Relaxation rate of a facilitated spin chain with a softened constraint

In equilibrium the sites of an infinite chain independently hold 0 or 1, with probabilities 1/2 and 1/2. Site i is redrawn at rate 1 if at least one of the sets {i + 1}, {i + 2} and {i + 3} holds only 1's, and at rate 1/20 otherwise. Bound the generator's gap Δ.

All bounds are rounded outwards (lower ones down, upper ones up). The percentage width comes from the printed bounds, as does the percentage after “at least”, which is rounded down.

Minus the generator is H = Σhᵢ, where hᵢ = g(1 − average over site i), and the rate g depends on the context, which is written with a dot for that site. Comparison with independent sites gives Δ ≥ 1/20.

On 2 free sites (in parentheses) between fixed ones, the nonzero blocks of H are
(00,01,10,11)000: [[2,−1,−1,0], [−1,21,0,−20], [−1,0,2,−1], [0,−20,−1,21]]/40, characteristic polynomial x(20x − 1)(800x² − 880x + 61), eigenvalues 0, 1/20, (22 − √362)/40, (22 + √362)/40
(00,01,10,11)001: [[21,−20,−1,0], [−20,40,0,−20], [−1,0,21,−20], [0,−20,−20,40]]/40, characteristic polynomial x(x − 1)(40x² − 82x + 23), eigenvalues 0, (41 − √761)/40, 1, (41 + √761)/40
(00,01,10,11)010 (and 5 more with this spectrum): [[2,−1,−1,0], [−1,2,0,−1], [−1,0,2,−1], [0,−1,−1,2]]/2, eigenvalues 0, 1 (×2), 2

On 3 free sites, the slowest blocks of H are
(000,001,010,011,100,101,110,111)000: [[3,−1,−1,0,−1,0,0,0], [−1,41,0,−20,0,−20,0,0], [−1,0,22,−1,0,0,−20,0], [0,−20,−1,41,0,0,0,−20], [−1,0,0,0,3,−1,−1,0], [0,−20,0,0,−1,41,0,−20], [0,0,−20,0,−1,0,22,−1], [0,0,0,−20,0,−20,−1,41]]/40, eigenvalues 0, 1/20, (22 − √362)/40, 0.0988, 1.02, …
(000,001,010,011,100,101,110,111)001: [[22,−20,−1,0,−1,0,0,0], [−20,60,0,−20,0,−20,0,0], [−1,0,41,−20,0,0,−20,0], [0,−20,−20,60,0,0,0,−20], [−1,0,0,0,22,−20,−1,0], [0,−20,0,0,−20,60,0,−20], [0,0,−20,0,−1,0,41,−20], [0,0,0,−20,0,−20,−20,60]]/40, characteristic polynomial x(x − 1)(40x² − 82x + 23)(3200x⁴ − 19520x³ + 40084x² − 31536x + 7335), eigenvalues 0, (41 − √761)/40, 0.396, 1, 1.15, …

A short certificate, checked exactly, is M = 0.15{h₁,h₂} + 0.13{h₂,h₃} + 0.72{h₃,h₄} + 0.15{h₁,h₃} + 0.85{h₂,h₄} + {h₁,h₄} + ΣᵢΣ_P aᵢ(P) g(P) Pᵢ ≥ 0, where h = Σg(P) P, with one projector P for each context:
context | g | a₁, a₂, a₃, a₄ | g − Σa
·000 | 1/20 | −0.05, −0.05, 0, 0.01 | 0.14
·001 | 1 | 1.4, −0.6, −0.38, 0.44 | 0.14
·010 | 1 | 0.05, 0.95, −0.35, 0.21 | 0.14
·011 | 1 | −0.25, 1.2, −0.35, 0.26 | 0.14
·100 | 1 | 0.1, 0.1, 0.6, 0.06 | 0.14
·101 | 1 | −0.2, 0.2, 0.8, 0.06 | 0.14
·110 | 1 | 0.2, −0.1, 0.7, 0.06 | 0.14
·111 | 1 | 0, 0.1, 0.7, 0.06 | 0.14
The anticommutators have total weight 1 at each distance up to 3, as in H², and farther terms commute and have products ≥ 0. So the translates of M add up to at most H² − 0.14H, and Δ ≥ 0.14.

Upper bounds. A test function Σₓe^(ikx)uₓ gives Δ ≤ f/S, its Dirichlet form over its variance, per site. Below, [w] is 1 where the string w occurs and 0 elsewhere. For u = [000000] at k = 0, f sums probability × rate × |change|² over one direction of each move that contributes: 00000(1→0)00000 1/2048 × 1/40 × 36; 00000(1→0)00001 1/2048 × 1/40 × 25; 00000(1→0)0001 1/1024 × 1/40 × 16; 00000(1→0)001 1/512 × 1/2 × 9; 00000(1→0)01 1/256 × 1/2 × 4; 00000(1→0)1 1/128 × 1/2 × 1; 10000(1→0)00000 1/2048 × 1/40 × 25; 10000(1→0)00001 1/2048 × 1/40 × 16; 10000(1→0)0001 1/1024 × 1/40 × 9; 10000(1→0)001 1/512 × 1/2 × 4; 10000(1→0)01 1/256 × 1/2 × 1; 1000(1→0)00000 1/1024 × 1/40 × 16; 1000(1→0)00001 1/1024 × 1/40 × 9; 1000(1→0)0001 1/512 × 1/40 × 4; 1000(1→0)001 1/256 × 1/2 × 1; 100(1→0)00000 1/512 × 1/40 × 9; 100(1→0)00001 1/512 × 1/40 × 4; 100(1→0)0001 1/256 × 1/40 × 1; 10(1→0)00000 1/256 × 1/40 × 4; 10(1→0)00001 1/256 × 1/40 × 1; 1(1→0)00000 1/128 × 1/40 × 1. S is the Fourier sum of the covariances at all distances. The best few distinct bounds from each length of string, with k the best multiple of π/2 or π/3 for each u:
u | mean | covariance at distance 0, 1, … | k | S | f | Δ ≤
[0] | 1/2 | 1/4 | 0 | 1/4 | 141/640 | 141/160
[00] | 1/4 | 3/16, 1/16 | 0 | 5/16 | 77/256 | 77/80
[01] | 1/4 | 3/16, −1/16 | π | 5/16 | 461/1280 | 461/400
[000] | 1/8 | 7/64, 3/64, 1/64 | 0 | 15/64 | 119/512 | 119/120
[100] | 1/8 | 7/64, −1/64, −1/64 | π/2 | 9/64 | 389/2560 | 389/360
[0000] | 1/16 | 15/256, 7/256, 3/256, 1/256 | 0 | 37/256 | 617/5120 | 617/740
[00000] | 1/32 | 31/1024, 15/1024, 7/1024, 3/1024, … | 0 | 83/1024 | 1/16 | 64/83
[000000] | 1/64 | 63/4096, 31/4096, 15/4096, 7/4096, … | 0 | 177/4096 | 0.0324 | 0.750
Optimizing u on 2, 3, 7, 9 sites (2, 4, 64, 256 parameters, 0.7 s) gives Δ ≤ 0.866, 0.830, 0.611, 0.585.

Lower bounds. Let εₘ be the least nonzero level of m consecutive terms with the worst fixed boundary. Terms more than 3 apart commute, so their products are ≥ 0, and ‖h‖ ≤ 1. Squaring the block and adding its translates, as Knabe did, then gives Δ ≥ (mεₘ − 3²)/(m − 3), which no length below makes positive. More flexibly, a semidefinite program makes Σᵢⱼhᵢhⱼ/(m − |i − j|) − γΣhᵢ/m + Y⊗1 − 1⊗Y ≥ 0 on the block, where Y acts on the excited states of m − 1 terms, within each class of strings that they connect. Over all translates Y cancels and only distant products are missing, so H² ≥ γH and Δ ≥ γ.
m | largest matrix | εₘ ≥ | that boundary | unknowns in Y | γ | seconds
4 | 16 | 1/20 | …000 | 224 | 0.169 | 0.09
5 | 32 | 1/20 | …000 | 960 | 0.219 | 0.6
6 | 64 | 1/20 | …000 | 3968 | 0.265 | 16
7 | 128 | 0.049999 | …000 | – | not run | 0.09
8 | 256 | 0.049999 | …000 | – | not run | 0.5

What mattered at m = 5. Each version of that inequality is limited by a worst block state (uncertified), whose products at distance 0, 1, … add up to about the best γ, in units of its energy. With Y = 0 it has ≈0, 37, 10, 8, 45% of its energy on successive terms, whereas Y forces equal shares.
version | % of its energy in the leading contexts | products by distance | γ
Y = 0 | ·001: 65, ·000: 18, ·010: 6, ·100: 5, the rest: 6 | 0.829, 0.031, −0.076, −0.874, ≈0 | none
no products beyond distance 3 | ·000: 97, ·001: 1, ·010: 1, ·100: 1, the rest: <1 | 0.082, 0.041, 0.030, 0.018 | 0.170
full | ·000: 97, ·001: 1, ·010: 1, ·100: 1, the rest: <1 | 0.081, 0.040, 0.029, 0.022, 0.047 | 0.219

So 0.265 ≤ Δ ≤ 0.585, a width of 55% of the upper bound. The level ε₈ ≤ 0.050001, with ≈0, ≈0, ≈0, ≈0, ≈0, ≈0, ≈0, 100% of its energy on successive terms, lies at least 81% below Δ: the ends put it inside the bulk gap.